The hyperfine ground state of an organic triplet with 14 nuclei

A spin 1, S₁, has H = Σ A S₁·I (model values, MHz) with 2 × ¹³C (I = 1/2, A = 40), 1 × ¹³C (I = 1/2, A = 30), 1 × ¹⁴N (I = 1, A = 24), 2 × ¹⁴N (I = 1, A = 8), 4 × ¹³C (I = 1/2, A = 3), 2 × ¹H (I = 1/2, A = −2) and 2 × ¹H (I = 1/2, A = −4). Bound the lowest energy E₀.

Bounds are rounded outwards (lower ones down, upper ones up), term by term in the sums for δ. Errors come from the printed bounds.

E₀ is at least the sum of the minima of H's parts, and for spins a ≤ b a dot product lies between −a(b+1) and ab. Nucleus by nucleus, E₀ ≥ −2×40×(1/2)×(1 + 1) − 30×(1/2)×(1 + 1) − 24×1×(1 + 1) − 2×8×1×(1 + 1) − 4×3×(1/2)×(1 + 1) − 2×2×1×(1/2) − 2×4×1×(1/2) = −208.

Call the groups' total spins S₂ to S₈. A star of bonds has no sign problem, so by Perron–Frobenius the ground state has each at its largest size, K = 2×1/2 = 1 for S₂, 1/2 for S₃, 1 for S₄, 2×1 = 2 for S₅, 4×1/2 = 2 for S₆, 2×1/2 = 1 for S₇ and 2×1/2 = 1 for S₈. Lieb–Mattis gives its total spin, S = |1 + 1/2 + 1 + 2 + 2 − 1 − 1 − 1| = 7/2. The collinear state gives E₀ ≤ −1×(40×1 + 30×1/2 + 24×1 + 8×2 + 3×2 + 2×1 + 4×1) = −107, and group by group E₀ ≥ −40×1×(1 + 1) − 30×(1/2)×(1 + 1) − 24×1×(1 + 1) − 8×1×(2 + 1) − 3×1×(2 + 1) − 2×1×1 − 4×1×1 = −197.

Slice the couplings into nested layers, each with one coupling to a sum of spins S(…):
  10 S₁·S₂ ≥ −10×1×(1 + 1) = −20
  6 S₁·S(2,3) ≥ −6×1×(3/2 + 1) = −15
  16 S₁·S(2,3,4) ≥ −16×1×(5/2 + 1) = −56
  5 S₁·S(2,3,4,5) ≥ −5×1×(9/2 + 1) = −27.5
  3 S₁·S(2…6) ≥ −3×1×(13/2 + 1) = −22.5
  −2 S₁·S₇ ≥ −2×1×1 = −2
  −4 S₁·S₈ ≥ −4×1×1 = −4
So E₀ ≥ −147.

The negative couplings give at least −6, and the positive ones can be treated better. Split S₁ into 2 spins 1/2, and minimize each alone. For spin 1/2 and A > 0 the ground state has every group up and the central spin down, mixed with single flip-flops. Its energy is −ΣAK/2 − δ, where the secular equation reads δ = Σ A²K/(2ΣAK + 2δ − A). Here 2ΣAK = 202 and A²K = 40²×1 = 1600, 30²×1/2 = 450, 24²×1 = 576, 8²×2 = 128, 3²×2 = 18. The right side falls with δ, so upper and lower bounds alternate, starting from half the largest A:
  δ ≤ 20 gives δ ≥ 1600/202 + 450/212 + 576/218 + 128/234 + 18/239 ≥ 7.92 + 2.12 + 2.64 + 0.54 + 0.07 = 13.29
  δ ≥ 13.29 gives δ ≤ 1600/188.58 + 450/198.58 + 576/204.58 + 128/220.58 + 18/225.58 ≤ 8.49 + 2.27 + 2.82 + 0.59 + 0.08 = 14.25
  δ ≤ 14.25 gives δ ≥ 1600/190.5 + 450/200.5 + 576/206.5 + 128/222.5 + 18/227.5 ≥ 8.398 + 2.244 + 2.789 + 0.575 + 0.079 = 14.085
  δ ≥ 14.085 gives δ ≤ 1600/190.17 + 450/200.17 + 576/206.17 + 128/222.17 + 18/227.17 ≤ 8.414 + 2.249 + 2.794 + 0.577 + 0.08 = 14.114
So E₀ ≥ −6 − 2×(202/4 + 14.114) = −135.228.

From above, couple spins of sizes a and b to c (a ⊗ b → c), step by step. In a coupled state Sᵢ acts as gᵢS(X) (projection theorem), with g = 1 at first. Joining X to Y adds the energy G times the product S(X)·S(Y), where G = Σ A gᵢgⱼ over the bonds between them:
  Align S(2,3,4) to 5/2: g = 1/5 for spin 1/2 and 2/5 for spin 1.
  Align S(5,6) to 4: g = 1/2.
  Align S(7,8) to 2: g = 1/2.
  S₁ with S(2,3,4), 1 ⊗ 5/2 → 3/2: product (3.75 − 2 − 8.75)/2 = −3.5, G = 40×(2/5) + 30×(1/5) + 24×(2/5) = 31.6, energy −110.6; g scales by (2 − 3.5)/3.75 = −2/5 and 7/5.
  S(1,2,3,4) with S(5,6), 3/2 ⊗ 4 → 11/2: product (35.75 − 3.75 − 20)/2 = 6, G = 8×(−2/5)×(1/2) + 3×(−2/5)×(1/2) = −2.2, energy −13.2; g scales by (3.75 + 6)/35.75 = 3/11 and 8/11.
  S(1…6) with S(7,8), 11/2 ⊗ 2 → 7/2: product (15.75 − 35.75 − 6)/2 = −13, G = −2×(−6/55)×(1/2) − 4×(−6/55)×(1/2) = 18/55, energy −234/55.
So E₀ ≤ −110.6 − 13.2 − 234/55 = −7043/55, with S = 7/2.

Diagonalizing 820 states certifies −133.62 ≤ E₀ ≤ −133.61 MHz. Measured from the upper end, and relative to the 26.61 that it gains below the collinear state, the errors are 280% for nuclei, 238% for groups, 50% for layers, 6.1% for δ and 21% for the coupled state. At total Sᶻ = 7/2, ⟨Sᶻ⟩ ≈ −0.663 for S₁, 0.758 for S₂, 0.404 for S₃, 0.835 for S₄, 1.808 for S₅, 1.896 for S₆, −0.772 for S₇ and −0.765 for S₈, which add up to it apart from rounding.